Beyond T2 with three-electron density matrices: oxaziridine (CH₃NO) with C–O at 2 Å, (6e, 6o)

The model geometry is C1, with these bond lengths in Å: C–N 1.41; C–O 1.38; N–O 1.42; C–H1 1.09; C–H2 1.09; N–H3 1.02. Angles: H1–C–N 120°, H2–C–N 116°, H3–N–C 113°. Dihedrals: O–C–N–H3 98°, H1–C–N–O −106°, H2–C–N–O 107°. From there C–O is set to 2 Å, with the other exactly given coordinates fixed. H is the Coulomb Hamiltonian of 6 electrons in the 6 natural orbitals of a singlet CASSCF/cc-pVDZ solution, with 9 inner orbitals kept full. This finite model is defined by its integrals in double precision, and its lower bounds say nothing about the continuum.

Orbitals (main atomic weights):
1: σ(C–N, C–H1); N 2p 34%, C 2s 24%, C 2p 22%
2: σ(C–N, C–H1); C 2p 46%, H1 1s 30%
3: mixed; O 2p 56%, C 2p 39%
4: σ*(C–O); C 2p 53%, O 2p 41%
5: σ*(C–N, C–H1); C 2s 30%, H1 1s 23%, N 2p 20%
6: σ*(C–N, C–H1); C 2p 45%, H1 1s 30%

The determinant Φ with occupations |222000⟩ lies at −168.6971 hartree. E is H's lowest singlet eigenvalue, in millihartree (mEh) from there, and −E will be called the correlation energy. How much of the gap that the two-electron conditions leave do the four three-electron conditions close, and which of them matter?

Energy bounds are rounded outwards (lower ones down, upper ones up). The gaps and percentages that follow come from the printed numbers.

⟨H⟩ is linear in the one- and two-electron density matrices (the moments), so its minimum under conditions that every state obeys is a lower bound, here certified in interval arithmetic. The minimizing moments are called the optimum. With annihilators a, occupations n = a†a and their total N, ⟨B†B⟩ ≥ 0 for any linear combination B of monomials aa (D), a†a† (Q) or a†a (G). For aaa (T1) or a†aa (T2), the three-electron terms cancel in ⟨B†B + BB†⟩ ≥ 0. The moments are spin-invariant, and obey the sum rules ⟨X(N − 6)⟩ = ⟨XS_z⟩ = 0 for X = 1 or a†a.

Full CI (175 singlet functions) gives a state Ψ with the leading weights |222000⟩ 0.837, |220200⟩ 0.141, |112011⟩ 0.0053, |202002⟩ 0.0030, |022020⟩ 0.0029, |121110⟩ 0.0023. Ψ proves E ≤ −126.7924 and is numerically exact, so a lower bound's gap to that is its own slack. With two-electron moments alone:
conditions | E ≥ | gap | gap over −E | seconds
DQG | −133.07 | 6.2776 | 5.0% | 0.2
DQG+T1 | −127.936 | 1.1436 | 0.90% | 0.4
DQG+T1+T2 | −126.9047 | 0.1123 | 0.089% | 2.4

T1 and T2 each ask only that a sum of two squares be positive. With three-electron moments as further unknowns, each square can be held positive alone: ⟨B†B⟩ ≥ 0 for B of type aaa (D3) and a†a†a† (Q3), which add up to T1, and a†aa (E3) and a†a†a (F3), which add up to T2. The sum rules, now also with X = a†a†aa, tie the 20 electron triples to the 15 pairs. The unknowns grow from 372 to 3,067, and the new conditions are matrices of these sizes.
operators | size
D3, Q3, spin 1/2 | 70
D3, Q3, spin 3/2 | 20
E3, F3, spin 1/2 | 216
E3, F3, spin 3/2 | 90

Each line below adds some of them to DQG+T1+T2. An eigenvalue is the least value of a condition's mean square over B with coefficients of norm 1, and the last column has those below −10⁻⁵ of the conditions left out, at the optimum found. That optimum is uncertified. Its three-electron moments do not enter ⟨H⟩ and need not be unique, so one violated inequality can sometimes be mended at no cost, even where the whole condition cannot.
added | E ≥ | gap over −E | share of the DQG+T1+T2 gap closed | seconds | eigenvalues
D3 and Q3 | −126.9046 | 0.088% | 0.1% | 31 | E3 −0.00082, F3 −0.00086
E3 | −126.8106 | 0.014% | 84% | 34 | Q3 −0.00019, F3 −0.00020
F3 | −126.8112 | 0.015% | 83% | 35 | D3 −0.00025, E3 −0.00027
E3 and F3 | −126.7949 | 0.0020% | 98% | 38 | –
all four | −126.7948 | 0.0019% | 98% | 47 | –

With D3 and Q3, the optimum violates F3, for example on orbitals 1, 2 [σ(C–N, C–H1)], 4 [σ*(C–O)] and 5, 6 [σ*(C–N, C–H1)]. Take B₁ = a†₄↑a†₆↑a₂↓, B₂ = a†₄↑a†₅↑a₂↓, B₃ = a†₂↑a†₄↑a₆↓ and B₄ = a†₁↑a†₄↑a₅↓.
rounded mean of | Ψ | optimum
B₁†B₁ = n₂↓(1−n₄↑)(1−n₆↑) = n₂↓ − n₂↓n₄↑ − n₂↓n₆↑ + n₂↓n₄↑n₆↑ | 0.84289 | 0.84267
B₂†B₂ = n₂↓(1−n₄↑)(1−n₅↑) | 0.84021 | 0.83989
B₃†B₃ = (1−n₂↑)(1−n₄↑)n₆↓ | 0.00423 | 0.00425
B₄†B₄ = (1−n₁↑)(1−n₄↑)n₅↓ | 0.00420 | 0.00420
B₁†B₂ = −n₂↓(1−n₄↑)a†₅↑a₆↑ | −0.00114 | −0.00113
B₁†B₃ = (1−n₄↑)a†₂↑a†₂↓a₆↓a₆↑ | −0.05079 | −0.05139
B₁†B₄ = −(1−n₄↑)a†₁↑a†₂↓a₆↑a₅↓ | 0.02825 | 0.02829
B₂†B₃ = (1−n₄↑)a†₂↑a†₂↓a₆↓a₅↑ | 0.01094 | 0.01097
B₂†B₄ = (1−n₄↑)a†₁↑a†₂↓a₅↓a₅↑ | 0.00146 | 0.00163
B₃†B₄ = −(1−n₄↑)a†₁↑a†₆↓a₅↓a₂↑ | −0.00339 | −0.00361
For B = 2B₁ − B₂ + 46B₃ + 26B₄, the last column gives ⟨B†B⟩ = 4×0.84267 + 0.83989 + 2116×0.00425 + 676×0.00420 + 4×0.00113 − 184×0.05139 + 104×0.02829 − 92×0.01097 − 52×0.00163 − 2392×0.00361 = −0.19543, against 0.40757 in Ψ. T2 lets this pass, because the optimum's ⟨BB†⟩ is about 396, which makes up for it. Imposing this 4×4 block alone gains next to nothing.

The optima can be compared with Ψ. In this selection, n with no arrow counts both spins, and S is an orbital's spin.
rounded mean of | Ψ | all four | DQG+T1+T2 | DQG
n₁ | 1.982 | 1.982 | 1.982 | 1.977
n₂ | 1.979 | 1.979 | 1.979 | 1.977
n₃ | 1.708 | 1.708 | 1.708 | 1.703
n₄ | 0.292 | 0.292 | 0.292 | 0.297
n₅ | 0.022 | 0.022 | 0.022 | 0.024
n₆ | 0.018 | 0.018 | 0.018 | 0.021
a†₄↑a†₄↓a₃↓a₃↑ | −0.349 | −0.349 | −0.349 | −0.352
a†₆↑a†₆↓a₂↓a₂↑ | −0.060 | −0.060 | −0.060 | −0.068
a†₅↑a†₅↓a₁↓a₁↑ | −0.059 | −0.059 | −0.059 | −0.069
S₅·S₆ | −0.005 | −0.005 | −0.005 | −0.005
S₁·S₂ | −0.004 | −0.004 | −0.005 | −0.004

So −126.7948 ≤ E ≤ −126.7924. The three-electron conditions divide the gap by about 0.1123/0.0024 = 47, for 20 times the run time.